A ground-state mean from energy bounds: the transverse-field Ising model on an infinite decorated chain of four sites per cell

Each site has a spin ½ with Pauli matrices X, Y, Z, and a string is a product of these. H is the sum of h over all shifts of the site numbers by multiples of 4. Its ground-state energy is e₀ for each copy of h. Enclose ⟨O⟩ in any ground state that those shifts leave unchanged, for
  (a) h = −Z₁Z₃ − 2Z₂Z₄ − 2Z₂Z₅ − 3Z₃Z₄ − 2Z₄Z₆ − X₁ − 2X₂ − X₃ − X₄
    O = X₁ + X₂ + X₃ + X₄
  (b) h = Z₁Z₃ + 4Z₂Z₄ + 2Z₂Z₅ + 4Z₃Z₄ + 2Z₄Z₆ − X₁ − 5X₂ − X₃ − X₄
    O = −Z₁Z₃ − Z₂Z₄ − Z₂Z₅ − Z₃Z₄ − Z₄Z₆
  (c) h = −Z₁Z₃ − Z₂Z₄ − Z₂Z₅ − Z₃Z₄ − Z₄Z₆ − 3X₁ − 3X₂ − 3X₃ − 3X₄
    O = Z₁Z₃ + Z₂Z₄ + Z₂Z₅ + Z₃Z₄ + Z₄Z₆

Bounds are rounded outwards (lower ones down, upper ones up). Percentages come from the rounded numbers as printed.

(a) For an upper bound, take these blocks side by side (unnormalized, with Z = 1 on ↑), repeated every four sites:
  6|↑↑⟩ + |↑↓⟩ + |↓↑⟩ on sites 2 and 5, with ⟨X₂⟩ = ⟨X₅⟩ = 6/19, ⟨Z₂⟩ = ⟨Z₅⟩ = 18/19, ⟨Z₂Z₅⟩ = 17/19
  7|↑↑⟩ + |↑↓⟩ + |↓↑⟩ on sites 3 and 4, with ⟨X₃⟩ = ⟨X₄⟩ = 14/51, ⟨Z₃⟩ = ⟨Z₄⟩ = 49/51, ⟨Z₃Z₄⟩ = 47/51
A term's mean is the product of its parts' means in the blocks. This gives ⟨h⟩ = −(18/19)·(49/51) − 2·(18/19)·(49/51) − 2·(17/19) − 3·(47/51) − 2·(49/51)·(18/19) − 6/19 − 2·(6/19) − 14/51 − 14/51 ≤ −10.6016.

From here on, consider only states that H's shifts leave unchanged, so that a string and its shifts have the same mean. If K = h + λO has ⟨K⟩ ≥ L in every such state, then in a ground state λ⟨O⟩ is at least L minus the trial energy.

For λ = 1, K = −Z₁Z₃ − 2Z₂Z₄ − 2Z₂Z₅ − 3Z₃Z₄ − 2Z₄Z₆ − X₂. On any set of mutually anticommuting strings P, Σ⟨P⟩² ≤ 1, because the operator Σ⟨P⟩P has the mean Σ⟨P⟩² and squares to that same number. These inequalities can be added with weights. The weighted sets
  1 × {Z₁Z₃}
  2 × {Z₂Z₄, X₂}
  3 × {Z₃Z₄}
  2 × {Z₂Z₅, X₂}
  2 × {Z₄Z₆, X₆}
add up to ⟨Z₁Z₃⟩² + 2⟨Z₂Z₄⟩² + 2⟨Z₂Z₅⟩² + 3⟨Z₃Z₄⟩² + 2⟨Z₄Z₆⟩² + 6⟨X₂⟩² ≤ 10. By Cauchy–Schwarz, with each squared coupling divided by its coefficient in that sum,
  ⟨K⟩² ≤ 10·(1 + 4/2 + 4/2 + 9/3 + 4/2 + 1/6) = 305/3,
so ⟨O⟩ ≥ (−√(305/3) + 10.6016) ≥ 0.518.

For λ = −3/2, K = −Z₁Z₃ − 2Z₂Z₄ − 2Z₂Z₅ − 3Z₃Z₄ − 2Z₄Z₆ − (5/2)X₁ − (7/2)X₂ − (5/2)X₃ − (5/2)X₄. The weighted sets
  3 × {Z₁Z₃, X₁}
  6 × {Z₂Z₄, X₂}
  7 × {Z₃Z₄, X₃}
  2 × {Z₃Z₄, X₄}
  2 × {Z₂Z₅, X₂}
  4 × {Z₂Z₅, X₅}
  5 × {Z₄Z₆, X₄}
  1 × {Z₄Z₆, X₆}
add up to 3⟨Z₁Z₃⟩² + 6⟨Z₂Z₄⟩² + 6⟨Z₂Z₅⟩² + 9⟨Z₃Z₄⟩² + 6⟨Z₄Z₆⟩² + 7⟨X₁⟩² + 9⟨X₂⟩² + 7⟨X₃⟩² + 7⟨X₄⟩² ≤ 30. By Cauchy–Schwarz,
  ⟨K⟩² ≤ 30·(1/3 + 4/6 + 4/6 + 9/9 + 4/6 + (25/4)/7 + (49/4)/9 + (25/4)/7 + (25/4)/7) = 4645/21,
so ⟨O⟩ ≤ (√(4645/21) − 10.6016)/(3/2) ≤ 2.848.

Hence 0.518 ≤ ⟨O⟩ ≤ 2.848, which is 29% of [−4, 4]. Numerically (uncertified, on a ring of 12 sites) ⟨O⟩ ≈ 1.073.

(b) For an upper bound, take these blocks side by side, repeated every four sites:
  |↑⟩ + 5|↓⟩ on site 1, with ⟨X₁⟩ = 5/13, ⟨Z₁⟩ = −12/13
  7|↑↑↓⟩ + |↑↓↓⟩ + 2|↓↑↓⟩ on sites 2, 3 and 4, with ⟨X₂⟩ = 14/27, ⟨Z₂⟩ = 23/27, ⟨X₃⟩ = 7/27, ⟨Z₃⟩ = 26/27, ⟨X₄⟩ = 0, ⟨Z₄⟩ = −1, ⟨Z₂Z₄⟩ = −23/27, ⟨Z₃Z₄⟩ = −26/27
This gives ⟨h⟩ = (−12/13)·(26/27) + 4·(−23/27) + 2·(23/27)·(−12/13) + 4·(−26/27) + 2·(−1)·(23/27) − 5/13 − 5·(14/27) − 7/27 = −5146/351 ≤ −14.6609.

For λ = 1, K = 3Z₂Z₄ + Z₂Z₅ + 3Z₃Z₄ + Z₄Z₆ − X₁ − 5X₂ − X₃ − X₄. The weighted sets
  10 × {Z₂Z₄, X₂}
  4 × {Z₃Z₄, X₃}
  4 × {Z₃Z₄, X₄}
  1 × {Z₂Z₅, X₂}
  3 × {Z₂Z₅, X₅}
  4 × {Z₄Z₆, X₆}
add up to 10⟨Z₂Z₄⟩² + 4⟨Z₂Z₅⟩² + 8⟨Z₃Z₄⟩² + 4⟨Z₄Z₆⟩² + 3⟨X₁⟩² + 15⟨X₂⟩² + 4⟨X₃⟩² + 4⟨X₄⟩² ≤ 26. By Cauchy–Schwarz,
  ⟨K⟩² ≤ 26·(9/10 + 1/4 + 9/8 + 1/4 + 1/3 + 25/15 + 1/4 + 1/4) = 2613/20,
so ⟨O⟩ ≥ (−√(2613/20) + 14.6609) ≥ 3.230.

For λ = −3, K = 4Z₁Z₃ + 7Z₂Z₄ + 5Z₂Z₅ + 7Z₃Z₄ + 5Z₄Z₆ − X₁ − 5X₂ − X₃ − X₄. The weighted sets
  4 × {Z₁Z₃, X₁}
  7 × {Z₂Z₄, X₂}
  3 × {Z₃Z₄, X₃}
  4 × {Z₃Z₄, X₄}
  5 × {Z₂Z₅, X₂}
  5 × {Z₄Z₆, X₆}
add up to 4⟨Z₁Z₃⟩² + 7⟨Z₂Z₄⟩² + 5⟨Z₂Z₅⟩² + 7⟨Z₃Z₄⟩² + 5⟨Z₄Z₆⟩² + 4⟨X₁⟩² + 17⟨X₂⟩² + 3⟨X₃⟩² + 4⟨X₄⟩² ≤ 28. By Cauchy–Schwarz,
  ⟨K⟩² ≤ 28·(16/4 + 49/7 + 25/5 + 49/7 + 25/5 + 1/4 + 25/17 + 1/3 + 1/4) = 43274/51,
so ⟨O⟩ ≤ (√(43274/51) − 14.6609)/3 ≤ 4.823.

Hence 3.230 ≤ ⟨O⟩ ≤ 4.823, which is 16% of [−5, 5]. Numerically ⟨O⟩ ≈ 4.341.

(c) For an upper bound, take these blocks side by side, repeated every four sites:
  6|↑↑⟩ + 5|↑↓⟩ + 5|↓↑⟩ + 6|↓↓⟩ on sites 2 and 5, with ⟨X₂⟩ = ⟨X₅⟩ = 60/61, ⟨Z₂⟩ = ⟨Z₅⟩ = 0, ⟨Z₂Z₅⟩ = 11/61
  6|↑↑⟩ + 5|↑↓⟩ + 5|↓↑⟩ + 6|↓↓⟩ on sites 3 and 4, with ⟨X₃⟩ = ⟨X₄⟩ = 60/61, ⟨Z₃⟩ = ⟨Z₄⟩ = 0, ⟨Z₃Z₄⟩ = 11/61
This gives ⟨h⟩ = −11/61 − 11/61 − 3·(60/61) − 3·(60/61) − 3·(60/61) − 3·(60/61) = −742/61 ≤ −12.1639.

For λ = 1, K = −3X₁ − 3X₂ − 3X₃ − 3X₄. The weighted sets
  1 × {X₁}
  1 × {X₂}
  1 × {X₃}
  1 × {X₄}
add up to ⟨X₁⟩² + ⟨X₂⟩² + ⟨X₃⟩² + ⟨X₄⟩² ≤ 4. By Cauchy–Schwarz,
  ⟨K⟩² ≤ 4·(9 + 9 + 9 + 9) = 144,
so ⟨O⟩ ≥ (−√144 + 12.1639) ≥ 0.163.

For λ = −3/2, K = −(5/2)Z₁Z₃ − (5/2)Z₂Z₄ − (5/2)Z₂Z₅ − (5/2)Z₃Z₄ − (5/2)Z₄Z₆ − 3X₁ − 3X₂ − 3X₃ − 3X₄. The weighted sets
  3 × {Z₁Z₃, X₁}
  1 × {Z₁Z₃, X₃}
  3 × {Z₂Z₄, X₂}
  1 × {Z₂Z₄, X₄}
  4 × {Z₃Z₄, X₃}
  2 × {Z₂Z₅, X₂}
  2 × {Z₂Z₅, X₅}
  4 × {Z₄Z₆, X₄}
add up to 4⟨Z₁Z₃⟩² + 4⟨Z₂Z₄⟩² + 4⟨Z₂Z₅⟩² + 4⟨Z₃Z₄⟩² + 4⟨Z₄Z₆⟩² + 5⟨X₁⟩² + 5⟨X₂⟩² + 5⟨X₃⟩² + 5⟨X₄⟩² ≤ 20. By Cauchy–Schwarz,
  ⟨K⟩² ≤ 20·((25/4)/4 + (25/4)/4 + (25/4)/4 + (25/4)/4 + (25/4)/4 + 9/5 + 9/5 + 9/5 + 9/5) = 1201/4,
so ⟨O⟩ ≤ (√(1201/4) − 12.1639)/(3/2) ≤ 3.443.

Hence 0.163 ≤ ⟨O⟩ ≤ 3.443, which is 33% of [−5, 5]. Numerically ⟨O⟩ ≈ 0.879.